Classical Heisenberg spins on the honeycomb lattice, with J₁, J₂, J₃ and J₄

The infinite honeycomb lattice consists of the integer points (x, y) with x − y not divisible by 3, with metric R² = x² + xy + y². Each site has a classical unit vector S in three dimensions, and H = Σ J Sᵢ·Sⱼ, counting each pair once, with couplings labelled by symmetry class.

class | R² | example | pairs per site
1 | 1 | (1,0) to (0,1) | 3/2
2 | 3 | (2,0) to (0,1) | 3
3 | 4 | (−1,0) to (1,0) | 3/2
4 | 7 | (−2,0) to (0,1) | 3

Bound the ground-state energy per site, E₀, for (J₁, J₂, J₃, J₄) = (4, 1, 1, −1), (3, 2, 1, 1), (−10, −1, 2, 5) and (5, 1, −3, 2).

Decimal bounds are rounded outwards (lower ones down, upper ones up). The field that saturates the spins is rounded up, and gaps come from the printed bounds.

The Luttinger–Tisza method relaxes |S| = 1 on every site to ⟨|S|²⟩ = 1 on average. The energy is then a quadratic form in Fourier modes, so E₀ ≥ min λ(k), where λ is the lowest eigenvalue of Λ = ½ Σ J e^(ik·r), summed over the separations r from one sublattice to another. Here k·r = ux + vy, and the sublattices are those of (0,1) and (1,0). The nonzero upper entries are
Λ₁₁ = Λ₂₂ = J₂(cos(2u−v) + cos(u+v) + cos(u−2v))
Λ₁₂ = (1/2)J₁(e^(i(u−v)) + e^(iv) + e^(−iu)) + (1/2)J₃(e^(2iu) + e^(−2iv) + e^(i(−2u+2v))) + (1/2)J₄(e^(i(3u−2v)) + e^(i(2u−3v)) + e^(i(u+2v)) + e^(i(−u+3v)) + e^(i(−2u−v)) + e^(i(−3u+v)))

Symmetric points of the zone, with some exact eigenvalues, are:
k₁ = (0°, 0°): (6J₂ − 3J₁ − 3J₃ − 6J₄)/2, (3J₁ + 6J₂ + 3J₃ + 6J₄)/2
k₂ = (120°, 0°): −3J₂/2 (×2)
k₃ = (120°, 60°): (J₁ − 2J₂ − 3J₃ + 2J₄)/2, (3J₃ − J₁ − 2J₂ − 2J₄)/2

For (4, 1, 1, −1), in terms of each class's mean C = ⟨Sᵢ·Sⱼ⟩, the energy per site is E = 6C₁ + 3C₂ + (3/2)C₃ − 3C₄ ≥ −27/2. A squared sum of the spins a, b, c, … of a cluster is never negative, and averaging it over the cluster's symmetry images constrains these means. Brackets give the classes of its pairs. Elaborate squares can do better than simple ones, but are listed only where they match the best bound from λ.
On the 6-site cluster a (1,−1), b (1,0), c (2,0), d (−1,1), e (0,1), f (0,2) [ab, bc, be, de, ef in class 1; ac, ae, bd, bf, ce, df in 2; ad, cf in 3; af, cd in 4], ⟨|a + b + c − d − e − f|²⟩ = 6 + 6C₁ − 4C₂ − 4C₃ − 4C₄, so L₁ = 3 + 3C₁ − 2C₂ − 2C₃ − 2C₄ ≥ 0.
On the rectangle a (−1,0), b (1,0), c (−2,2), d (0,2) [ac, bd in 2; ab, cd in 3; ad, bc in 4], ⟨|a − b + c − d|²⟩ = 4 + 4C₂ − 4C₃ − 4C₄, so L₂ = 1 + C₂ − C₃ − C₄ ≥ 0.
On the regular hexagon a (1,0), b (2,0), c (0,1), d (2,1), e (0,2), f (1,2) [ab, ac, bd, ce, df, ef in 1; ad, ae, bc, bf, cf, de in 2; af, be, cd in 3], ⟨|a + b + c + d + e + f|²⟩ = 6 + 12C₁ + 12C₂ + 6C₃, so L₃ = 1 + 2C₁ + 2C₂ + C₃ ≥ 0.
On a (0,−1), b (1,0), c (2,0), d (−1,1) [bc in 1; ab, ad, bd in 2; ac, cd in 4], L₄ = ⟨|b + 2c − a − d|²⟩ = 7 + 4C₁ − 2C₂ − 8C₄ ≥ 0. So E + 104/21 = (5/21)L₁ + (1/21)L₂ + (85/42)L₃ + (13/42)L₄ ≥ 0.
In floating point, λ = −3/2, −3/2, −3/2 at the symmetric points. The least found is −4.5761, at k = (36.6°, −36.6°). A grid of N steps along each reciprocal period misses at most B(2π/N)²/8, where B sums bounds on Λ's second derivatives in those phases. With B = 56/3, the grids N = 8, 64, 8192 (refined only where needed, in interval arithmetic) have the least λ = −9/2, −4.5753, −4.5761, and so prove E₀ ≥ −6.0, −4.598, −4.5762.
Coplanar spins at azimuth k·r + φ on the site at r (one φ for each sublattice), with k = (36.6°, −36.6°), φ = (0°, 163.2°), all at polar angle 90° (as whenever none is given), have C = (−0.58195, 0.10751, −0.04982, 0.44408) and E ≤ −4.5761. So −4.5762 ≤ E₀ ≤ −4.5761. Relative to the size of the upper bound, the gaps were 195% (bonds), 8.2% (squares) and 0.0022% (Luttinger–Tisza, all from the grid and rounding). The lower bound used only ⟨|S|²⟩ = 1, so it holds for every mode. The uniform mode has eigenvalue 15/2, so at magnetization M, E ≥ −4.5762 + 12.0762M², and a field h ≥ 24.16, which adds −hM, saturates the spins.

For (3, 2, 1, 1), E = (9/2)C₁ + 6C₂ + (3/2)C₃ + 3C₄ ≥ −15.
On the sites of L₄, ⟨|a + b + c + d|²⟩ = 4 + 2C₁ + 6C₂ + 4C₄, so L₅ = 2 + C₁ + 3C₂ + 2C₄ ≥ 0.
On a (0,−1), b (1,0), c (2,0), d (−1,1), e (0,1) [bc, be, de in 1; ab, ad, bd, ce in 2; ae in 3; ac, cd in 4], ⟨|a + b + 2c + d + e|²⟩ = 8 + 8C₁ + 10C₂ + 2C₃ + 8C₄, so L₆ = 4 + 4C₁ + 5C₂ + C₃ + 4C₄ ≥ 0.
On the sites of L₁, ⟨|a + b + c + d + e + f|²⟩ = 6 + 10C₁ + 12C₂ + 4C₃ + 4C₄, so L₇ = 3 + 5C₁ + 6C₂ + 2C₃ + 2C₄ ≥ 0. So E + 18/5 = (3/10)L₅ + (3/10)L₆ + (3/5)L₇ ≥ 0.
Here λ = −3, −3, −3 at the symmetric points. The least found is −3, at k₁, k₂ and k₃. With B = 22, the grids N = 8, 64, 8192 each have the least λ = −3, and so prove E₀ ≥ −4.7, −3.027, −3.0001.
Collinear spins with k = (180°, 0°), φ = (0°, 0°) have C = (−1/3, −1/3, 1, −1/3) and E = −3. So −3.0001 ≤ E₀ ≤ −3. The gaps were 400% (bonds), 20% (squares) and 0.0033% (Luttinger–Tisza, all from the grid and rounding).

For (−10, −1, 2, 5), E = −15C₁ − 3C₂ + 3C₃ + 15C₄ ≥ −36.
On the sites of L₃, ⟨|a − b − c + d + e − f|²⟩ = 6 − 12C₁ + 12C₂ − 6C₃, so L₈ = 1 − 2C₁ + 2C₂ − C₃ ≥ 0.
On the sites of L₄, L₉ = ⟨|a − b + 2c + d|²⟩ = 7 − 4C₁ − 2C₂ + 8C₄ ≥ 0.
On the sites of L₁, ⟨|a − b + c + d − e + f|²⟩ = 6 − 6C₁ − 4C₂ + 4C₃ + 4C₄, so L₁₀ = 3 − 3C₁ − 2C₂ + 2C₃ + 2C₄ ≥ 0.
On the sites of L₂, ⟨|a + b + c + d|²⟩ = 4 + 4C₂ + 4C₃ + 4C₄, so L₁₁ = 1 + C₂ + C₃ + C₄ ≥ 0. So E + 123/7 = (12/7)L₈ + (9/7)L₉ + (15/7)L₁₀ + (3/7)L₁₁ ≥ 0.
Here λ = −6, 3/2, −2 at the symmetric points. The least found is −15.6533, at k = (64°, 0°). With B = 188/3, the grids N = 8, 64, 8192 have the least λ = −15.3623, −15.648501, −15.6533, and so prove E₀ ≥ −20.2, −15.725, −15.6534, in 0.1 s.
Coplanar spins with k = (64°, 0°), φ = (0°, 0°) have C = (0.62558, 0.08703, −0.07711, −0.38515) and E ≤ −15.6533. So −15.6534 ≤ E₀ ≤ −15.6533. The gaps were 130% (bonds), 12% (squares) and 0.00064% (Luttinger–Tisza, all from the grid and rounding).

For (5, 1, −3, 2), E = (15/2)C₁ + 3C₂ − (9/2)C₃ + 6C₄ ≥ −21.
On the sites of L₂, ⟨|b + c − a − d|²⟩ = 4 − 4C₂ − 4C₃ + 4C₄, so L₁₂ = 1 − C₂ − C₃ + C₄ ≥ 0.
On the parallelogram a (1,0), b (2,0), c (−1,1), d (0,1) [ab, ad, cd in 1; ac, bd in 2; bc in 4], ⟨|a + b + c + d|²⟩ = 4 + 6C₁ + 4C₂ + 2C₄, so L₁₃ = 2 + 3C₁ + 2C₂ + C₄ ≥ 0. So E + 10 = (3/8)L₅ + (23/8)L₁₂ + (19/8)L₁₃ + (13/8)(1 − C₃) ≥ 0.
Here λ = −6, −3/2, −10 at the symmetric points. The least found is −10, at k₃.
Collinear spins with k = (−60°, 60°), φ = (0°, 120°) have C = (−1/3, −1/3, 1, −1/3) and E = −10. So E₀ = −10. The gaps were 110% (bonds) and 0 (squares).